Two-electron density-matrix bounds for quartet BP⁺, (5e, 7o)

The bond length is set to 1.85 Å. H is the Coulomb Hamiltonian of 5 electrons in the 7 natural orbitals of a ⁴A₂ CASSCF/def2-TZVP solution, with 7 inner orbitals (5 a₁, 1 b₁, 1 b₂) kept full. This finite model is defined by its integrals in double precision, and its lower bounds say nothing about the continuum.

Orbitals (C2v labels; main atomic weights):
1 (a₁): σ; P 3p 49%, B 2s 41%
2 (a₁): σ on B; B 2p 50%, B 2s 39%
3 (b₁), 4 (b₂): π; P 3p 72%, B 2p 26%
5 (b₁), 6 (b₂): π*; B 2p 69%, P 3p 27%
7 (a₁): σ*; P 3p 39%, B 2p 31%

The determinant Φ with occupations |2111000⟩ and unpaired spins up lies at −365.0088 hartree. E is H's lowest quartet eigenvalue, in millihartree (mEh) from there, and −E will be called the correlation energy. How closely does each positivity condition bound E, and what does it forbid?

Energy bounds are rounded outwards (lower ones down, upper ones up). The gaps and percentages that follow come from the printed numbers, and are rounded down where marked ≥.

⟨H⟩ is linear in the one- and two-electron density matrices (the moments), so its minimum under conditions that every state obeys is a lower bound, here certified in interval arithmetic. The minimizing moments are called the optimum. With annihilators a, occupations n = a†a and their total N, ⟨B†B⟩ ≥ 0 for any linear combination B of monomials aa (D), a†a† (Q) or a†a (G). For aaa (T1) or a†aa (T2), the three-electron terms cancel in ⟨B†B + BB†⟩ ≥ 0. With S_z = S = 3/2, the sum rules are ⟨X(N↑ − 4)⟩ = ⟨X(N↓ − 1)⟩ = ⟨XS₊⟩ = 0 for X = 1 or a†a. They fix 6 ↑↑, 4 ↑↓ and 0 ↓↓ electron pairs, and 3, 18 and 15 hole pairs. The 503 distinct moments fill blocks of these sizes.
operators | A₁ | A₂ | B₁ | B₂
D, Q, ΔS_z = 0 | 17 | 8 | 12 | 12
D, Q, ΔS_z = ±1 | 5 | 4 | 6 | 6
G, ΔS_z = 0 | 34 | 16 | 24 | 24
G, ΔS_z = ±1 | 17 | 8 | 12 | 12
T1, ΔS_z = ±1/2 | 39 | 36 | 36 | 36
T1, ΔS_z = ±3/2 | 7 | 12 | 8 | 8
T2, ΔS_z = ±1/2 | 138 | 108 | 122 | 122
T2, ΔS_z = ±3/2 | 39 | 36 | 36 | 36

H couples Φ by V = 63 mEh to a function with occupations |2100110⟩ that lies Δ = 531 above it, so those two alone reach about Δ/2 − √(V² + Δ²/4) = −7.4. Full CI (64 ⁴A₂ functions) gives a state Ψ with the leading weights |2111000⟩ 0.945, |2100110⟩ 0.0067, |1101101⟩ 0.0056, |1110011⟩ 0.0056, |1201100⟩ 0.0040, |1210010⟩ 0.0040 and occupations 1.942, 0.995, 0.985, 0.985, 0.034, 0.034, 0.026. Ψ proves E ≤ −48.6853 and is numerically exact, so a lower bound's gap to that is its own slack. Among cheaper upper bounds, CISD (33 functions) gives −47.12 and CISDT (57 functions) gives −48.08, with excitations counted by orbital occupations.

In the ladder, Pauli caps each spin orbital at one electron. An eigenvalue is the least value of a condition's mean square over B with coefficients of norm 1, and the last column has those below −10⁻⁵ of the next two conditions, at each optimum.
conditions | E ≥ | gap | gap over −E | seconds | eigenvalues
D | −665 | 616.3147 | 1266% | 0.07 | Q −1.4, G −4.6
D+Pauli | −456 | 407.3147 | 837% | 0.07 | Q −0.63, G −1.5
DQ | −172.7 | 124.0147 | 255% | 0.09 | G −0.44, T1 −0.23
DG | −50.248 | 1.5627 | 3.2% | 0.2 | Q −0.0024, T1 −0.0037
DQG | −49.907 | 1.2217 | 2.5% | 0.2 | T1 −0.00092, T2 −0.0019
DQG+T1 | −49.513 | 0.8277 | 1.7% | 0.5 | T2 −0.0011
DQG+T2 | −48.7400 | 0.0547 | 0.11% | 2.8 | –
DQG+T1+T2 | −48.7399 | 0.0546 | 0.11% | 3.4 | –

D alone lets orbital 2 [σ on B] hold 2.39 electrons, and Pauli closes 34% of the D gap.

The D+Pauli optimum violates Q, for example on orbitals 1 [σ] and 2 [σ on B]. For B = a†₁↑a†₂↑, B†B = (1−n₁↑)(1−n₂↑) = 1 − n₁↑ − n₂↑ + n₁↑n₂↑ has the rounded mean 0.000 in Ψ, but −0.536 in that optimum. In all, Q closes 70% of the D+Pauli gap. Imposing this inequality alone gives E ≥ −454, or 0.7% of the gain from Q. All of Q on these 2 orbitals gives E ≥ −406, or 18% of that gain.

The DQ optimum violates G, for example on orbital 1 [σ]. For B = a†₁↑a₁↓, B†B = (1−n₁↑)n₁↓ = n₁↓ − n₁↑n₁↓ has the mean 0.005 in Ψ, but −0.052 in that optimum. In all, G closes 99.0% of the DQ gap. Imposing this inequality alone gives E ≥ −170.2, or 2.0% of the gain from G.

The DG optimum violates Q, for example on orbitals 3, 4 [π] and 5, 6 [π*]. Take B₁ = a†₅↑a†₆↑ and B₂ = a†₃↑a†₄↑.
rounded mean of | Ψ | DG
B₁†B₁ = (1−n₅↑)(1−n₆↑) = 1 − n₅↑ − n₆↑ + n₅↑n₆↑ | 0.9518 | 0.9495
B₂†B₂ = (1−n₃↑)(1−n₄↑) = 1 − n₃↑ − n₄↑ + n₃↑n₄↑ | 0.0077 | 0.0064
B₁†B₂ = a₆↑a₅↑a†₃↑a†₄↑ = a†₃↑a†₄↑a₆↑a₅↑ | 0.0807 | 0.0869
In the last column the cross term's size exceeds the Cauchy–Schwarz limit √(0.9495×0.0064) = 0.0780. For B = B₁ − 9B₂, ⟨B†B⟩ = 0.9495 + 81×0.0064 − 18×0.0869 = −0.0963, against 0.1229 in Ψ. In all, Q closes 22% of the DG gap. Imposing this 2×2 block alone gives E ≥ −50.218, or 8.8% of the gain from Q. All of Q on these 4 orbitals gives E ≥ −50.138, or 32% of that gain.

The DQG optimum violates T1, for example on orbitals 1 [σ], 2 [σ on B] and 7 [σ*]. Take B₁ = a₂↑a₁↓a₁↑, B₂ = a₇↑a₂↑a₁↓ and B₃ = a₇↑a₁↓a₁↑ (braces are anticommutators).
rounded mean of | Ψ | DQG
{B₁†, B₁} = n₁↑n₁↓n₂↑ + (1−n₁↑)(1−n₁↓)(1−n₂↑) = 1 − n₁↑ − n₁↓ − n₂↑ + n₁↑n₁↓ + n₁↑n₂↑ + n₁↓n₂↑ | 0.95144 | 0.94833
{B₂†, B₂} = n₁↓n₂↑n₇↑ + (1−n₁↓)(1−n₂↑)(1−n₇↑) | 0.01422 | 0.01482
{B₃†, B₃} = n₁↑n₁↓n₇↑ + (1−n₁↑)(1−n₁↓)(1−n₇↑) | 0.01226 | 0.01211
{B₁†, B₂} = [n₁↓n₂↑ − (1−n₁↓)(1−n₂↑)]a†₁↑a₇↑ = −(1 − n₁↓ − n₂↑)a†₁↑a₇↑ | 0.01944 | 0.02096
{B₁†, B₃} = [n₁↑n₁↓ − (1−n₁↑)(1−n₁↓)]a†₂↑a₇↑ = −(1 − n₁↑ − n₁↓)a†₂↑a₇↑ | −0.01108 | −0.01131
{B₂†, B₃} = −[n₁↓n₇↑ − (1−n₁↓)(1−n₇↑)]a†₂↑a₁↑ = (1 − n₁↓ − n₇↑)a†₂↑a₁↑ | 0.01237 | 0.01323
For B = B₁ − 19B₂ + 21B₃, the last column gives ⟨B†B + BB†⟩ = 0.94833 + 361×0.01482 + 441×0.01211 − 38×0.02096 − 42×0.01131 − 798×0.01323 = −0.19018, against 0.41618 in Ψ. In all, T1 closes 32% of the DQG gap. Imposing this 3×3 block alone gives E ≥ −49.899, or 2.0% of the gain from T1. All of T1 on these 3 orbitals gives E ≥ −49.898, or 2.3% of that gain.

The DQG optimum violates T2, for example on orbitals 1 [σ], 2 [σ on B], 3 [π], 5 [π*] and 7 [σ*]. Take B₁ = a†₅↓a₃↑a₁↑, B₂ = a†₇↓a₂↑a₁↑, B₃ = a†₂↓a₂↑a₁↑ and B₄ = a†₁↓a₇↑a₁↑.
rounded mean of | Ψ | DQG
{B₁†, B₁} = n₁↑n₃↑(1−n₅↓) + (1−n₁↑)(1−n₃↑)n₅↓ = n₅↓ + n₁↑n₃↑ − n₁↑n₅↓ − n₃↑n₅↓ | 0.96387 | 0.96134
{B₂†, B₂} = n₁↑n₂↑(1−n₇↓) + (1−n₁↑)(1−n₂↑)n₇↓ | 0.95987 | 0.95781
{B₃†, B₃} = n₁↑n₂↑(1−n₂↓) + (1−n₁↑)(1−n₂↑)n₂↓ | 0.95875 | 0.95602
{B₄†, B₄} = n₁↑(1−n₁↓)n₇↑ + (1−n₁↑)n₁↓(1−n₇↑) | 0.00293 | 0.00261
{B₁†, B₂} = −[n₁↑ + (1−n₁↑)]a†₃↑a†₇↓a₅↓a₂↑ = −a†₃↑a†₇↓a₅↓a₂↑ | 0.00025 | 0.00045
{B₁†, B₃} = [n₁↑ + (1−n₁↑)]a†₂↓a†₃↑a₅↓a₂↑ = a†₂↓a†₃↑a₅↓a₂↑ | 0.00049 | 0.00067
{B₁†, B₄} = −[n₁↑ + (1−n₁↑)]a†₁↓a†₃↑a₇↑a₅↓ = −a†₁↓a†₃↑a₇↑a₅↓ | 0.01065 | 0.01567
{B₂†, B₃} = −[n₁↑n₂↑ − (1−n₁↑)(1−n₂↑)]a†₂↓a₇↓ = (1 − n₁↑ − n₂↑)a†₂↓a₇↓ | −0.00750 | −0.00772
{B₂†, B₄} = [n₁↑ + (1−n₁↑)]a†₁↓a†₂↑a₇↓a₇↑ = a†₁↓a†₂↑a₇↓a₇↑ | 0.02304 | 0.02603
{B₃†, B₄} = −[n₁↑ + (1−n₁↑)]a†₁↓a†₂↑a₇↑a₂↓ = −a†₁↓a†₂↑a₇↑a₂↓ | 0.04342 | 0.04217
For B = B₁ + B₂ + 2B₃ − 42B₄, the last column gives ⟨B†B + BB†⟩ = 0.96134 + 0.95781 + 4×0.95602 + 1764×0.00261 + 2×0.00045 + 4×0.00067 − 84×0.01567 − 4×0.00772 − 84×0.02603 − 168×0.04217 = −0.26739, against 0.77520 in Ψ. In all, T2 closes 96% of the DQG gap. Imposing this 4×4 block alone gives E ≥ −49.905, or 0.2% of the gain from T2. All of T2 on these 5 orbitals gives E ≥ −49.800, or 9.2% of that gain.

The DQG+T1 optimum violates T2, for example on orbitals 1 [σ], 2 [σ on B], 3 [π], 5 [π*] and 7 [σ*]. Take B₁ = a†₅↓a₃↑a₁↑, B₂ = a†₂↓a₂↑a₁↑, B₃ = a†₁↓a₇↑a₂↑ and B₄ = a†₁↓a₇↑a₁↑, with {B₁†, B₃} = 0.
rounded mean of | Ψ | DQG+T1
{B₁†, B₁} = n₁↑n₃↑(1−n₅↓) + (1−n₁↑)(1−n₃↑)n₅↓ = n₅↓ + n₁↑n₃↑ − n₁↑n₅↓ − n₃↑n₅↓ | 0.96387 | 0.96209
{B₂†, B₂} = n₁↑n₂↑(1−n₂↓) + (1−n₁↑)(1−n₂↑)n₂↓ | 0.95875 | 0.95670
{B₃†, B₃} = (1−n₁↓)n₂↑n₇↑ + n₁↓(1−n₂↑)(1−n₇↑) | 0.00398 | 0.00405
{B₄†, B₄} = n₁↑(1−n₁↓)n₇↑ + (1−n₁↑)n₁↓(1−n₇↑) | 0.00293 | 0.00272
{B₁†, B₂} = [n₁↑ + (1−n₁↑)]a†₂↓a†₃↑a₅↓a₂↑ = a†₂↓a†₃↑a₅↓a₂↑ | 0.00049 | 0.00051
{B₁†, B₄} = −[n₁↑ + (1−n₁↑)]a†₁↓a†₃↑a₇↑a₅↓ = −a†₁↓a†₃↑a₇↑a₅↓ | 0.01065 | 0.01127
{B₂†, B₃} = −[n₂↑ + (1−n₂↑)]a†₁↑a†₁↓a₇↑a₂↓ = −a†₁↑a†₁↓a₇↑a₂↓ | −0.01378 | −0.01452
{B₂†, B₄} = −[n₁↑ + (1−n₁↑)]a†₁↓a†₂↑a₇↑a₂↓ = −a†₁↓a†₂↑a₇↑a₂↓ | 0.04342 | 0.04379
{B₃†, B₄} = [(1−n₁↓)n₇↑ − n₁↓(1−n₇↑)]a†₂↑a₁↑ = −(n₁↓ − n₇↑)a†₂↑a₁↑ | −0.00211 | −0.00230
For B = B₁ + 3B₂ − 27B₃ − 66B₄, the last column gives ⟨B†B + BB†⟩ = 0.96209 + 9×0.95670 + 729×0.00405 + 4356×0.00272 + 6×0.00051 − 132×0.01127 + 162×0.01452 − 396×0.04379 − 3564×0.00230 = −0.29722, against 1.37226 in Ψ. In all, T2 closes 93% of the DQG+T1 gap. Imposing this 4×4 block alone gives E ≥ −49.511, or 0.3% of the gain from T2. All of T2 on these 5 orbitals gives E ≥ −49.496, or 2.2% of that gain.

The optima's moments, here and above, are uncertified. In this selection, n with no arrow counts both spins, and S is an orbital's spin.
rounded mean of | Ψ | DQG+T1+T2 | DQG+T1 | DQG | DQ
n₁ | 1.942 | 1.942 | 1.940 | 1.939 | 1.620
n₂ | 0.995 | 0.994 | 0.994 | 0.994 | 0.852
n₃, n₄ | 0.985 | 0.985 | 0.984 | 0.983 | 0.972
n₅, n₆ | 0.034 | 0.034 | 0.036 | 0.036 | 0.234
n₇ | 0.026 | 0.027 | 0.028 | 0.028 | 0.115
a†₇↑a†₇↓a₁↓a₁↑ | −0.057 | −0.057 | −0.058 | −0.061 | −0.135
a†₅↑a†₅↓a₁↓a₁↑ | −0.056 | −0.056 | −0.056 | −0.057 | −0.077
a†₆↑a†₆↓a₅↓a₅↑ | 0.006 | 0.006 | 0.006 | 0.006 | 0.007
S₃·S₄ | 0.241 | 0.241 | 0.240 | 0.240 | 0.185
S₂·S₃ | 0.240 | 0.240 | 0.239 | 0.239 | 0.108

So −48.7399 ≤ E ≤ −48.6853. CISD provably holds at least 47.12/49.907 ≥ 94.4% of the correlation energy by DQG, and 47.12/48.7399 ≥ 96.6% by DQG+T1+T2.